Moment hierarchy for the transverse-field Ising ferromagnet on the kagome lattice with centred hexagons, J = (−1, −0.5), h = 3.5

Spins 1/2 with Pauli matrices X, Y, Z sit on the infinite kagome lattice with centred hexagons. Its 2D cell has four sites (A1 to A3, B), and A2(0,1) is A2 shifted by (0,1) cells. Each cell's twelve bonds form two symmetry classes:
class 1, J₁ = −1: A1–A2, A1–A2(0,1), A1–A3, A1–A3(−1,1), A2–A3, A2–A3(−1,0) (making a connected net)
class 2, J₂ = −0.5: A1–B, A1–B(−1,0), A2–B(−1,0), A2–B(0,−1), A3–B, A3–B(0,−1) (spokes, making a connected net)
H = Σ J ZᵢZⱼ − h Σ Xᵢ counts each bond once, with h = 3.5. Bound the ground-state energy per site, e.

Bounds and proved ranges are rounded outwards (lower ends down, upper ends up). Gaps and percentages come from the printed numbers.

Let z₁, z₂ be the means of ⟨ZZ⟩ over each class and x(A), x(B) those of ⟨X⟩ over each letter's sites. Then e = −1.5 z₁ − 0.75 z₂ − 2.625 x(A) − 0.875 x(B). Squares give a first bound. Products are symmetrized, so that anticommuting strings cancel, and a string outside H is bounded by ±1.
Call A1 site 0 and A2, A3, A2(0,1), A3(−1,1), B, B(−1,0) sites 1 to 6, with T₁ = Z₀Z₁+Z₀Z₂+Z₀Z₃+Z₀Z₄, T₂ = Z₀Z₅+Z₀Z₆ and T₃ = X₀. For V = −1.2 + 0.16 T₁ + 0.05 T₂ + T₃,
  0 ≤ V² = 1.44 − 0.384 T₁ − 0.12 T₂ − 2.4 T₃ + 0.0256 T₁² + 0.016 T₁T₂ + 0.32 T₁T₃ + 0.0025 T₂² + 0.1 T₂T₃ + T₃².
On average T₁ = 4z₁, T₂ = 2z₂, T₃ = x(A), T₁² ≤ 12 + 4z₁, T₁T₂ ≤ 4 + 4z₂, T₁T₃ = 0, T₂² ≤ 4, T₂T₃ = 0 and T₃² = 1, so −1.4336 z₁ − 0.176 z₂ − 2.4 x(A) ≥ −2.8212.
Call B site 0 and A1, A3, A1(1,0), A2(1,0), A2(0,1), A3(0,1) sites 1 to 6, with T₁ = Z₀Z₁+Z₀Z₂+Z₀Z₃+Z₀Z₄+Z₀Z₅+Z₀Z₆ and T₂ = X₀. For V = −1.16 + 0.11 T₁ + T₂,
  0 ≤ V² = 1.3456 − 0.2552 T₁ − 2.32 T₂ + 0.0121 T₁² + 0.22 T₁T₂ + T₂².
On average T₁ = 6z₂, T₂ = x(B), T₁² ≤ 24 + 12z₁, T₁T₂ = 0 and T₂² = 1, so 0.1452 z₁ − 1.5312 z₂ − 2.32 x(B) ≥ −2.636.
Multiplying by 1.083 and 0.3653 and adding gives e ≥ −4.0183 + R, with the remainder R = −0.00046 z₁ − 0.00005 z₂ − 0.0258 x(A) − 0.02751 x(B) (rounded away from zero). Since z₁ ≤ 1, z₂ ≤ 1, x(A) ≤ 1 and x(B) ≤ 1, R ≥ −0.05382. So e ≥ −4.0722.

Any state bounds e from above. These repeat a unit along the given cell vectors, perhaps with commuting or disjoint gates on top, so that interval arithmetic can evaluate them on the infinite lattice.
optimized unit | repeated by | e ≤
four unentangled spins | (1,0) (0,1) | −3.6311
four spins with 12 commuting gates exp(−iθSᶻSᶻ), one a bond, in local axes | (1,0) (0,1) | −3.6789
one 16-site cluster | (2,0) (0,2) | −3.6660
one 16-site cluster joined by three 4-site gates | (2,−2) (1,1) | −3.6830

The matrix ⟨P†Q⟩ over any list of operators is positive semidefinite in every state. A ground state averaged over symmetries keeps its energy, so entries can be equated under translations and 12 point operations, and many vanish or coincide by spin symmetries and time reversal. Optimizing over the remaining entries, or moments, is a semidefinite program, whose dual certificate is verified in interval arithmetic. Lists are centred on A1 and B, with 1 included, and reach is the sum of an operator's sites' distances from the centre, in bonds. For example, with A1, A2, B, A3 as sites 0 to 3, the matrix's real part includes
P \ Q | Z₀ | Z₁ | Z₂ | Z₃ | iY₀
Z₀ | 1 | z₁ | z₂ | z₁ | x(A)
Z₁ | z₁ | 1 | ⟨Z₁Z₂⟩ | z₁ | 0
Z₂ | z₂ | ⟨Z₁Z₂⟩ | 1 | z₂ | 0
Z₃ | z₁ | z₁ | z₂ | 1 | 0
iY₀ | x(A) | 0 | 0 | 0 | 1

rung | operators added (how many at each centre) | moments | e ≥ | relative gap to −3.6830 | uncertified z₁, z₂, x(A), x(B) | seconds
1 | X, Y, Z to reach 1 (21+21); H's own bond strings to reach 1 (6+6) | 33 | −3.8066 | 3.4% | 0.45, 0.33, 0.80, 0.89 | <0.1
2 | X, Y, Z to reach 2 (57+57); H's own bond strings to reach 3 (30+30) | 155 | −3.7424 | 1.6% | 0.42, 0.31, 0.80, 0.89 | <0.1
3 | other Pauli strings on bonds to reach 1 (48+48) | 337 | −3.7241 | 1.1% | 0.38, 0.28, 0.82, 0.90 | 0.2
4 | products of spins two steps apart to reach 2 (189+189) | 1358 | −3.7157 | 0.89% | 0.36, 0.26, 0.83, 0.91 | 3
5 | X, Y, Z to reach 5 (273+273); H's own bond strings to reach 6 (90+90); other Pauli strings on bonds to reach 2 (96+96) | 4448 | −3.7001 | 0.46% | 0.36, 0.26, 0.83, 0.91 | 38
Three-spin products live on connected triples.

Starting from rung 4's −3.7157, each group of operators is either dropped or extended by one shell, and the extensions' gains were used to choose rung 5:
operators | e ≥ if dropped | next reach (how many) | moments | e ≥ if extended
X, Y, Z | −3.7183 | 3 (111+111) | 1882 | −3.7069
H's own bond strings | −3.7177 | 4 (42+42) | 1511 | −3.7156
other Pauli strings on bonds | −3.7195 | 2 (96+96) | 1598 | −3.7147
products of spins two steps apart | −3.7241 | not run | – | –
three-spin products | absent | 2 (405+405) | 2230 | −3.7126
Dropping products of spins two steps apart costs most, 0.0084 or 26% of that rung's gap. Of the extensions that were run, that of X, Y, Z gains most, 0.0088 or 27% of that rung's gap.

Rung 5 raises the −4.0722 worked out above to −3.7001, with a separate certificate that isn't printed. So −3.7001 ≤ e ≤ −3.6830, which is 0.0519 to 0.0690 below the unentangled state's −3.6311. Quantum Monte Carlo on 896 sites at temperature 1/10 gives an uncertified −3.6885 ± 0.0011. Minimizing and maximizing a mean under rung 4 and e ≤ −3.6830 bounds it too.
symmetry-averaged mean | rung 5, uncertified | best trial state | proved range
z₁ | 0.355 | 0.366 | 0.174 to 0.550
z₂ | 0.256 | 0.259 | 0.084 to 0.454
x(A) | 0.829 | 0.817 | not run
x(B) | 0.912 | 0.907 | 0.767 to 0.989
ZZ on A1–A2(1,0) (2 steps) | 0.278 | not run | 0.060 to 0.523
ZZ on A1–B(0,−1) (2 steps) | 0.209 | not run | 0.028 to 0.436
ZZ on A1–A2(−1,0) (3 steps) | 0.252 | not run | 0.016 to 0.527
ZZ on A1–B(0,1) (3 steps) | 0.187 | not run | not run
ZZ on A1–A1(1,1) (4 steps) | 0.242 | not run | not run

At other values of h, rung 4 and a state with commuting gates, its repeating unit and angles chosen afresh for each row, give these bounds, beside the rung's uncertified means:
h | e ≥ | e ≤ | relative gap | z₁ | z₂ | x(A) | x(B) | ZZ on A1–A2(1,0)
0.5 | −2.2792 | −2.2791 | 0.0044% | 0.99 | 0.98 | 0.10 | 0.17 | 0.99
1.5 | −2.5131 | −2.5116 | 0.060% | 0.90 | 0.84 | 0.31 | 0.47 | 0.90
2.5 | −2.9868 | −2.9754 | 0.38% | 0.70 | 0.59 | 0.56 | 0.72 | 0.68
4.5 | −4.6338 | −4.6185 | 0.33% | 0.17 | 0.11 | 0.95 | 0.98 | 0.08
5.5 | −5.6015 | −5.5952 | 0.11% | 0.12 | 0.07 | 0.97 | 0.99 | 0.04
7.5 | −7.5700 | −7.5681 | 0.025% | 0.08 | 0.04 | 0.99 | 1.00 | 0.01